A four-state model of the dipole moment μ_z of triplet BS⁺, bounded by hand

BS⁺ has a bond of 1.71 Å, with z pointing from B to S. Take the Coulomb Hamiltonian Ĥ of 8 electrons (12 more are frozen) in 8 orbitals: 5σ² 6σ² 2π³ 7σ¹ of Hartree–Fock (ROHF) in cc-pVTZ, and the 3 virtual combinations closest to the STO-3G space. A is the dipole moment μ_z, Σqz over all charges q, about the centre of nuclear charge (in D).

Keep only the ROHF determinant Φ and the normalized parts 2π² → 3π² of ĤΦ, 2π → 3π of AΦ and 6σ 2π → 3π 8σ of ĤΦ. In that order, rounding defines a finite model. With rows separated by semicolons, the energy above Φ's, in 0.01 Eh, is
H = [0, 10, 0, 12; 10, 94, 21, 12; 0, 21, 42, 11; 12, 12, 11, 131],
and A = −2.938 + 0.1B, with
B = [0, 0, 48, 0; 0, 107, 55, 0; 48, 55, 54, 35; 0, 0, 35, 89].
Enclose ⟨B⟩ in the lowest eigenvector ψ of H, whose eigenvalue is E₀. Bounds are rounded outwards.

The bounds on s² and 2sΔ, and the second proof's energy U, are rounded up before they are used. Widths and the percentage come from the printed numbers.

Without its first row and column, H has Gershgorin discs that start at 94 − 21 − 12 = 61, 42 − 21 − 11 = 10 and 131 − 12 − 11 = 108. By interlacing, its second eigenvalue is at least β = 10. The discs of B give −84 ≤ B ≤ 192. A trial vector with mean energy U and variance σ² is within an angle of ψ whose sine s obeys s² ≤ σ²/(σ² + (β − U)²). If B has mean b and variance Δ² in it, splitting ψ along and across it gives b − 2sΔ − s²(b + 84) ≤ ⟨B⟩ ≤ b + 2sΔ + s²(192 − b).

Φ itself has U = b = 0, σ² = 10² + 12² = 244 and Δ² = 48² = 2304. So s² ≤ 244/(244 + 10²) ≈ 0.710, 2sΔ ≤ 80.9, and ⟨B⟩ lies in [−141, 218].

First-order perturbation theory gives (1, −10/94, 0/42, −12/131), and 20 times that rounds to v = (20, −2, 0, −2). Then v·v = 408, Hv = (−44, −12, −64, −46) and Bv = (0, −214, 780, −178), so U = −764/408 ≈ −1.8725, σ² = 8292/408 − U² ≈ 16.817, b = 784/408 ≈ 1.922 and Δ² = 685880/408 − b² ≈ 1677. So s² ≤ 16.817/(16.817 + 11.873²) ≈ 0.107, 2sΔ ≤ 26.8, and ⟨B⟩ lies in [−35, 50].

Correcting each entry but the first by its residual over H_ii − U gives (20, −2 + 15.7/95.9, 64/43.9, −2 + 49.7/132.9), and 5 times that rounds to v = (100, −9, 7, −8). Then v·v = 10194, Hv = (−186, 205, 17, 121) and Bv = (336, −578, 4403, −467), so U = −21294/10194 ≈ −2.08888, σ² = 91551/10194 − U² ≈ 4.6175, b = 73359/10194 ≈ 7.196 and Δ² = 20051478/10194 − b² ≈ 1915. So s² ≤ 4.6175/(4.6175 + 12.089²) ≈ 0.0307, 2sΔ ≤ 15.4, and ⟨B⟩ lies in [−12, 29].

A second proof needs no gap. If H + λB − L is positive, its mean in ψ gives λ⟨B⟩ ≥ L − E₀ ≥ L − U, with U = −2.088 from the last v. Each L is just under the lowest eigenvalue of H + λB, found numerically, at the best of 12 round λ of each sign. For λ = 0.02 and L = −1.994 that matrix is [1.994, 10, 0.96, 12; 10, 98.134, 22.1, 12; 0.96, 22.1, 45.074, 11.7; 12, 12, 11.7, 134.774]. Eliminating from the last row up, exactly but shown rounded, leaves [0.9255, 8.9315, −0.0817; 8.9315, 97.0655, 21.0583; −0.0817, 21.0583, 44.0583], then [0.9254, 8.9706; 8.9706, 87.0005], and finally 0.9254 − 8.9706²/87.0005 ≈ 0.0004. All pivots are positive, so ⟨B⟩ ≥ (−1.994 + 2.088)/0.02 = 4.7.

For λ = −0.02 and L = −2.305 that matrix is [2.305, 10, −0.96, 12; 10, 94.165, 19.9, 12; −0.96, 19.9, 43.225, 10.3; 12, 12, 10.3, 131.525]. Eliminating from the last row up, exactly but shown rounded, leaves [1.2102, 8.9052, −1.8997; 8.9052, 93.0702, 18.9603; −1.8997, 18.9603, 42.4184], then [1.1251, 9.7543; 9.7543, 84.5953], and finally 1.1251 − 9.7543²/84.5953 ≈ 0.0003. All pivots are positive, so ⟨B⟩ ≤ (−2.305 + 2.088)/(−0.02) = 10.85.

The second proof's interval is 6.7 times narrower than the first proof's best. Together they put ⟨B⟩ in [4.7, 10.85], and this model's ⟨A⟩ in [−2.468, −1.853] D. Diagonalization (uncertified) gives E₀ = −2.129, a second eigenvalue of 34.6 against β = 10, and ⟨B⟩ = 7.773, of whose size the width is 79%. With all ³B₂ states of these orbitals, ⟨A⟩ would be −2.02; the bounds cover neither the truncation nor the rounding.